Three proposed lower bounds for three attracting masses, 1, 1 and 2

In the 3D continuum (ħ = 1), three particles with masses 1, 1 and 2 have
H = p₁²/2 + p₂²/2 + p₃²/4 − 3/r₁₂ − 1/r₁₃ − 3/r₂₃.
E is the bottom of the spectrum at zero total momentum, with no exchange symmetry imposed.
Test these claims.
(a) The local energy of exp(−3r₁₂/2 − 2r₁₃/3 − 2r₂₃) is −67/12 − cos θ₁ − 3·cos θ₂ − (2/3)·cos θ₃, with θᵢ the angle at i. A triangle's cosines sum to at most 3/2, at 60°, so E ≥ −67/12 − (1 + 3 + 2/3)/2.
(b) Replace each −g/r by its tangent in r², −3g/(2d) + gr²/(2d³), with g/d³ = mᵢmⱼ. All six modes then have frequency √4, so E ≥ 3√4 − 1.5·(9^(1/3) + 2^(1/3) + 18^(1/3)).
(c) Give the pairs 1/2, 3/4 and 3/4 of their own relative kinetic energy, which divides their ground states by those numbers: E ≥ −(9/4)/(1/2) − (1/3)/(3/4) − 3/(3/4).

Final and intermediate bounds are rounded outwards (lower ones down, upper ones up) unless marked otherwise, with their coefficients rounded in the safe direction. Gaps come from the printed bounds.

1. A trial state. Any state's mean energy bounds E from above. Put r₁₂ = x + y, r₁₃ = x + z, r₂₃ = y + z, with volume r₁₂r₁₃r₂₃ dx dy dz. For the weight exp(−αx − βy − γz), let Π = αβγ. In units of 1/Π³, the overlap (the integral of 1) is 2(α + β + γ)(αβ + αγ + βγ) − 4Π, and the integral of 1/r₁₂ is 2α²β² + (α + β + γ)Π. By parts, ψ = e^(−F) has ⟨p²⟩ = ⟨∇²F⟩/2. Take ψ = exp(−2r₁₂ − 3r₁₃/2 − 3r₂₃).
ψ² has (α, β, γ) = (7, 10, 9), Π = 630 and overlap 2·26·223 − 4·630 = 9076. 1/r₁₂ gives 2·70² + 16380 = 26180, 1/r₁₃ gives 2·63² + 16380 = 24318 and 1/r₂₃ gives 2·90² + 16380 = 32580.
Then p₁² gives 2·26180 + (3/2)·24318 = 88837, p₂² gives 2·26180 + 3·32580 = 150100 and p₃² gives (3/2)·24318 + 3·32580 = 134217. The kinetic energy is (1/2)·88837 + (1/2)·150100 + (1/4)·134217 = 612091/4 and the net attraction is 3·26180 + 24318 + 3·32580 = 200598.
Multiplying the exponents by λ gives ⟨H⟩ ≤ 16.861λ² − 22.102λ. At λ ≈ 0.6554, E ≤ −22.102²/(4·16.861) ≤ −7.243.

2. A bound that holds. Each of these momenta is conjugate to its pair's separation, and is squared using p₁ + p₂ + p₃ = 0:
k₁₂ = 2p₁/3 − p₂/3, k₁₂² = 2p₁²/3 + p₂²/3 − 2p₃²/9
k₁₃ = 2p₁/3 − p₃/3, k₁₃² = 2p₁²/3 − 2p₂²/9 + p₃²/3
k₂₃ = p₂/2 − p₃/2, k₂₃² = −p₁²/4 + p₂²/2 + p₃²/2
The kinetic energy is at least 0.72k₁₂² + 0.27k₁₃² + 0.64k₂₃², term by term:
p₁²: (2/3)·0.72 + (2/3)·0.27 − (1/4)·0.64 = 1/2
p₂²: (1/3)·0.72 − (2/9)·0.27 + (1/2)·0.64 = 1/2
p₃²: −(2/9)·0.72 + (1/3)·0.27 + (1/2)·0.64 = 1/4
As ak² − g/r ≥ −g²/(4a), E ≥ −(9/0.72 + 1/0.27 + 9/0.64)/4 ≥ −7.567.

3. The claims.
(a) comes to −7.916 (rounded up). That's true, as E ≥ −7.567, but the argument fails. With unequal weights the equilateral triangle isn't the worst: the cosine terms reach 3 + 1 − 2/3 ≈ 3.333, not 2.333.
(b) comes to −2.942 (rounded down), and is false: the trial state lies at least 4.301 below it. −1/r is concave in r², so its tangents lie above it, and the number is an upper bound.
(c) comes to −8.945 (rounded down), and is sound. At zero total momentum the pairs' kinetic energies add up to the total with the weights (mᵢ + mⱼ)/4, which are 1/2, 3/4 and 3/4.

Result: −7.567 ≤ E ≤ −7.243. Relative to the trial state's total binding, 7.243, the gaps are 4.5% (shared kinetic energy) and 23.5% (claim (c)).